Density-matrix bounds for H₂SiSiH⁻ as it twists about Si1–Si2, (6e, 5o)

The model geometry is planar Cs, with these bond lengths in Å: Si1–Si2 2.19; Si1–H1 1.55; Si2–H2 1.52; Si2–H3 1.51. Angles: H2–Si2–Si1 131°, H3–Si2–Si1 125°, H1–Si1–Si2 89°. Dihedral: H2–Si2–Si1–H1 0°. From there the two halves turn rigidly about Si1–Si2, until the dihedral H1–Si1–Si2–H2 is θ = 0°, 20°, 40°, 55°, 70°, 80° and 90°. At each point H is the Coulomb Hamiltonian of 6 electrons in the 5 natural orbitals of a singlet CASSCF/cc-pVDZ solution, with 13 inner orbitals kept full. This finite model is defined by its integrals in double precision, and its lower bounds say nothing about the continuum.

Orbitals at 0° (main atomic weights):
1: σ(Si1–Si2); Si1 3s 67%, Si1 3p 14%
2: σ(Si1–Si2); Si1 3p 53%, Si2 3s 20%
3: π(Si1–Si2); Si2 3p 57%, Si1 3p 42%
4: π*(Si1–Si2); Si1 3p 58%, Si2 3p 42%
5: σ*(Si1–Si2); Si1 3p 46%, Si2 3s 29%

E(θ) is H's lowest singlet eigenvalue, in millihartree (mEh) from −579.545 hartree. The correlation energy will mean its depth below the restricted Hartree–Fock solution of H that is reached from Φ, the closed-shell determinant of these orbitals with most weight in that state. How do the lower bounds hold up along this path, and do MP2 or coupled cluster fall below them?

Energy bounds are rounded outwards (lower ones down, upper ones up), and MP2, CCSD and CCSD(T) energies towards E. The bounds' gaps, and the percentages that follow, come from the printed numbers, and are rounded up where marked ≤.

⟨H⟩ is linear in the one- and two-electron density matrices (the moments), so its minimum under conditions that every state obeys is a lower bound, here certified in interval arithmetic. The minimizing moments are called the optimum. With annihilators a, occupations n = a†a and their total N, ⟨B†B⟩ ≥ 0 for any linear combination B of monomials aa (D), a†a† (Q) or a†a (G). For aaa (T1) or a†aa (T2), the three-electron terms cancel in ⟨B†B + BB†⟩ ≥ 0. The moments are spin-invariant, and obey the sum rules ⟨X(N − 6)⟩ = ⟨XS_z⟩ = 0 for X = 1 or a†a.

Full CI gives the trial state Ψ, which is numerically exact, so the gaps below are the lower bounds' own slack.
θ | natural occupations | weight of Φ | correlation energy | E ≤
0° | 1.99 1.97 1.91 0.10 0.03 | 0.94 | 38.0 | −38.549
20° | 1.99 1.97 1.90 0.10 0.03 | 0.93 | 38.4 | −34.399
40° | 1.99 1.97 1.88 0.12 0.03 | 0.92 | 40.0 | −22.273
55° | 1.99 1.97 1.84 0.16 0.03 | 0.91 | 42.4 | −8.622
70° | 1.99 1.97 1.75 0.26 0.03 | 0.86 | 47.1 | 7.593
80° | 1.99 1.98 1.53 0.48 0.03 | 0.75 | 54.1 | 17.886
90° | 1.99 1.98 1.01 0.99 0.03 | 0.49 | 73.2 | 22.608

Lower bounds, with each gap as a share of the correlation energy:
θ | DQ | DQG | DQG+T1 | DQG+T1+T2
0° | −105.6 (176%) | −41.08 (6.7%) | −39.459 (2.4%) | −38.596 (0.12%)
20° | −101.4 (174%) | −36.95 (6.6%) | −35.316 (2.4%) | −34.445 (0.12%)
40° | −88.7 (166%) | −24.86 (6.5%) | −23.199 (2.3%) | −22.316 (0.11%)
55° | −73.0 (152%) | −11.21 (6.1%) | −9.531 (2.1%) | −8.659 (0.087%)
70° | −51.4 (125%) | 5.13 (5.2%) | 6.726 (1.8%) | 7.563 (0.064%)
80° | −31.8 (92%) | 15.00 (5.3%) | 16.937 (1.8%) | 17.862 (0.044%)
90° | −15.1 (52%) | 19.99 (3.6%) | 21.874 (1.0%) | 22.606 (≤ 0.0028%)
mean seconds | 0.07 | 0.1 | 0.2 | 0.8

Next is the DQG optimum, uncertified. An eigenvalue is the least value of a condition's mean square over B with coefficients of norm 1 (– if above −10⁻⁵).
θ | DQG gap | largest difference from Ψ's occupations | T1 eigenvalue | T2 eigenvalue | gap closed by T1
0° | 2.531 | 0.010 | −0.0045 | −0.0077 | 64%
20° | 2.551 | 0.010 | −0.0045 | −0.0077 | 64%
40° | 2.587 | 0.011 | −0.0044 | −0.0079 | 64%
55° | 2.588 | 0.011 | −0.0042 | −0.0081 | 65%
70° | 2.463 | 0.0056 | −0.0039 | −0.0074 | 65%
80° | 2.886 | 0.0082 | −0.0058 | −0.0098 | 67%
90° | 2.618 | 0.0091 | −0.0058 | −0.011 | 72%

At 0°, Ψ has the leading weights |22200⟩ 0.937, |22020⟩ 0.036, |21111⟩ 0.014 (digits are occupations of that point's natural orbitals, in order). The DQG optimum violates T1, for example on orbitals 1, 2 [σ(Si1–Si2)], 3 [π(Si1–Si2)], 4 [π*(Si1–Si2)] and 5 [σ*(Si1–Si2)]. Take B₁ = a₅↑a₃↓a₃↑, B₂ = a₄↑a₃↑a₁↓ and B₃ = a₅↑a₂↑a₁↓ (braces are anticommutators).
rounded mean of | Ψ | DQG
{B₁†, B₁} = n₃↑n₃↓n₅↑ + (1−n₃↑)(1−n₃↓)(1−n₅↑) = 1 − n₃↑ − n₃↓ − n₅↑ + n₃↑n₃↓ + n₃↑n₅↑ + n₃↓n₅↑ | 0.0418 | 0.0464
{B₂†, B₂} = n₁↓n₃↑n₄↑ + (1−n₁↓)(1−n₃↑)(1−n₄↑) | 0.0038 | 0.0036
{B₃†, B₃} = n₁↓n₂↑n₅↑ + (1−n₁↓)(1−n₂↑)(1−n₅↑) | 0.0028 | 0.0015
{B₁†, B₂} = −[n₃↑ + (1−n₃↑)]a†₃↓a†₅↑a₄↑a₁↓ = −a†₃↓a†₅↑a₄↑a₁↓ | −0.0046 | −0.0062
{B₁†, B₃} = [n₅↑ + (1−n₅↑)]a†₃↑a†₃↓a₂↑a₁↓ = a†₃↑a†₃↓a₂↑a₁↓ | 0.0048 | 0.0072
{B₂†, B₃} = [n₁↓ + (1−n₁↓)]a†₃↑a†₄↑a₅↑a₂↑ = a†₃↑a†₄↑a₅↑a₂↑ | 0.0015 | 0.0014
For B = B₁ + 2B₂ − 3B₃, the last column gives ⟨B†B + BB†⟩ = 0.0464 + 4×0.0036 + 9×0.0015 − 4×0.0062 − 6×0.0072 − 12×0.0014 = −0.0105, against 0.0170 in Ψ. Alone, this 3×3 block gives E ≥ −40.97, closing 4.3% of the gap.

That optimum also violates T2, for example on orbitals 2 [σ(Si1–Si2)], 3 [π(Si1–Si2)], 4 [π*(Si1–Si2)] and 5 [σ*(Si1–Si2)]. Take B₁ = a†₃↓a₄↑a₂↑ and B₂ = a†₄↓a₅↑a₄↑.
rounded mean of | Ψ | DQG
{B₁†, B₁} = n₂↑(1−n₃↓)n₄↑ + (1−n₂↑)n₃↓(1−n₄↑) = n₃↓ − n₂↑n₃↓ + n₂↑n₄↑ − n₃↓n₄↑ | 0.0409 | 0.0455
{B₂†, B₂} = n₄↑(1−n₄↓)n₅↑ + (1−n₄↑)n₄↓(1−n₅↑) | 0.0031 | 0.0012
{B₁†, B₂} = −[n₄↑ + (1−n₄↑)]a†₂↑a†₄↓a₅↑a₃↓ = −a†₂↑a†₄↓a₅↑a₃↓ | −0.0100 | −0.0110
In the last column the cross term's size exceeds the Cauchy–Schwarz limit √(0.0455×0.0012) = 0.0074. For B = B₁ + 3B₂, ⟨B†B + BB†⟩ = 0.0455 + 9×0.0012 − 6×0.0110 = −0.0097, against 0.0088 in Ψ. Alone, this 2×2 block gives E ≥ −41.03, closing 2.0% of the gap.

At 80°, where the DQG gap is largest in mEh, Ψ has the leading weights |22200⟩ 0.749, |22020⟩ 0.229, |12111⟩ 0.0074. The DQG optimum violates T2, for example on orbitals 1, 2 [σ(Si1–Si2)], 3 [mixed] and 4 [nonbonding]. Take B₁ = a†₂↓a₄↑a₃↑ and B₂ = a†₁↓a₄↑a₃↑.
rounded mean of | Ψ | DQG
{B₁†, B₁} = (1−n₂↓)n₃↑n₄↑ + n₂↓(1−n₃↑)(1−n₄↑) = n₂↓ − n₂↓n₃↑ − n₂↓n₄↑ + n₃↑n₄↑ | 0.0043 | 0.0036
{B₂†, B₂} = (1−n₁↓)n₃↑n₄↑ + n₁↓(1−n₃↑)(1−n₄↑) | 0.0013 | 0.0000
{B₁†, B₂} = −[n₃↑n₄↑ − (1−n₃↑)(1−n₄↑)]a†₁↓a₂↓ = (1 − n₃↑ − n₄↑)a†₁↓a₂↓ | 0.0018 | 0.0019
In the last column B₂ has a mean square of about zero, which by Cauchy–Schwarz leaves no room for such a cross term. For B = B₁ − 2B₂, ⟨B†B + BB†⟩ = 0.0036 + 4×0.0000 − 4×0.0019 = −0.0040, against 0.0023 in Ψ. Alone, this 2×2 block gives E ≥ 15.03, closing 1.0% of the gap.

That optimum also violates T1, for example on orbitals 1, 2 [σ(Si1–Si2)] and 5 [σ*(Si1–Si2)]. For B = a₅↑a₂↑a₁↓, {B†, B} = n₁↓n₂↑n₅↑ + (1−n₁↓)(1−n₂↑)(1−n₅↑) = 1 − n₁↓ − n₂↑ − n₅↑ + n₁↓n₂↑ + n₁↓n₅↑ + n₂↑n₅↑ has the mean 0.0024 in Ψ, but −0.0004 in that optimum. Alone, this inequality gains next to nothing.

At 90°, Ψ has the leading weights |22200⟩ 0.494, |22020⟩ 0.484, |12111⟩ 0.0052. The DQG optimum violates T2, for example on orbitals 1 [σ(Si1–Si2)], 2 [on Si1] and 3, 4 [nonbonding]. Take B₁ = a†₂↓a₄↑a₃↑ and B₂ = a†₁↓a₄↑a₃↑.
rounded mean of | Ψ | DQG
{B₁†, B₁} = (1−n₂↓)n₃↑n₄↑ + n₂↓(1−n₃↑)(1−n₄↑) = n₂↓ − n₂↓n₃↑ − n₂↓n₄↑ + n₃↑n₄↑ | 0.0020 | 0.0013
{B₂†, B₂} = (1−n₁↓)n₃↑n₄↑ + n₁↓(1−n₃↑)(1−n₄↑) | 0.0020 | 0.0008
{B₁†, B₂} = −[n₃↑n₄↑ − (1−n₃↑)(1−n₄↑)]a†₁↓a₂↓ = (1 − n₃↑ − n₄↑)a†₁↓a₂↓ | 0.0019 | 0.0023
In the last column the cross term's size exceeds the Cauchy–Schwarz limit √(0.0013×0.0008) = 0.0010. For B = B₁ − B₂, ⟨B†B + BB†⟩ = 0.0013 + 0.0008 − 2×0.0023 = −0.0025, against 0.0002 in Ψ. Alone, this 2×2 block, the better of two tried, gives E ≥ 20.10, closing 4.2% of the gap.

MP2, CCSD (iterated from the CISD amplitudes) and CCSD(T) are floating-point values for the same H, on the restricted Hartree–Fock solution that Φ relaxes to. A value below a lower bound is marked with the first rung that shows it. Unmarked values lie above E.
θ | HOMO–LUMO gap (hartree) | MP2 | CCSD | CCSD(T)
0° | 0.35 | −26.6 | −37.99 | −38.32
20° | 0.35 | −22.1 | −33.84 | −34.17
40° | 0.33 | −8.7 | −21.74 | −22.05
55° | 0.30 | 7.1 | −8.14 | −8.40
70° | 0.26 | 28.2 | 7.98 | 7.792
80° | 0.23 | 46.8 | 18.22 | 18.029
90° | 0.20 | 71.8 | 22.82 | 22.23 < DQG+T1+T2
CCSD(T) is below this H's exact energy at 90°, by at least 22.606 − 22.23 = 0.376 mEh (0.51% of the correlation energy).

One point's lower bound and another's upper bound enclose E(90°) − E(0°), which the trial energies put at 61.157.
conditions | at least | at most | width over that
DQG | 19.99 − (−38.549) = 58.539 | 22.608 − (−41.08) = 63.688 | 8.4%
DQG+T1 | 21.874 − (−38.549) = 60.423 | 22.608 − (−39.459) = 62.067 | 2.7%
DQG+T1+T2 | 22.606 − (−38.549) = 61.155 | 22.608 − (−38.596) = 61.204 | 0.080%
DQG proves that 0° is the lowest of these points in this orbital space, whereas DQ cannot rule out 20°, 40°, 55° or 70°.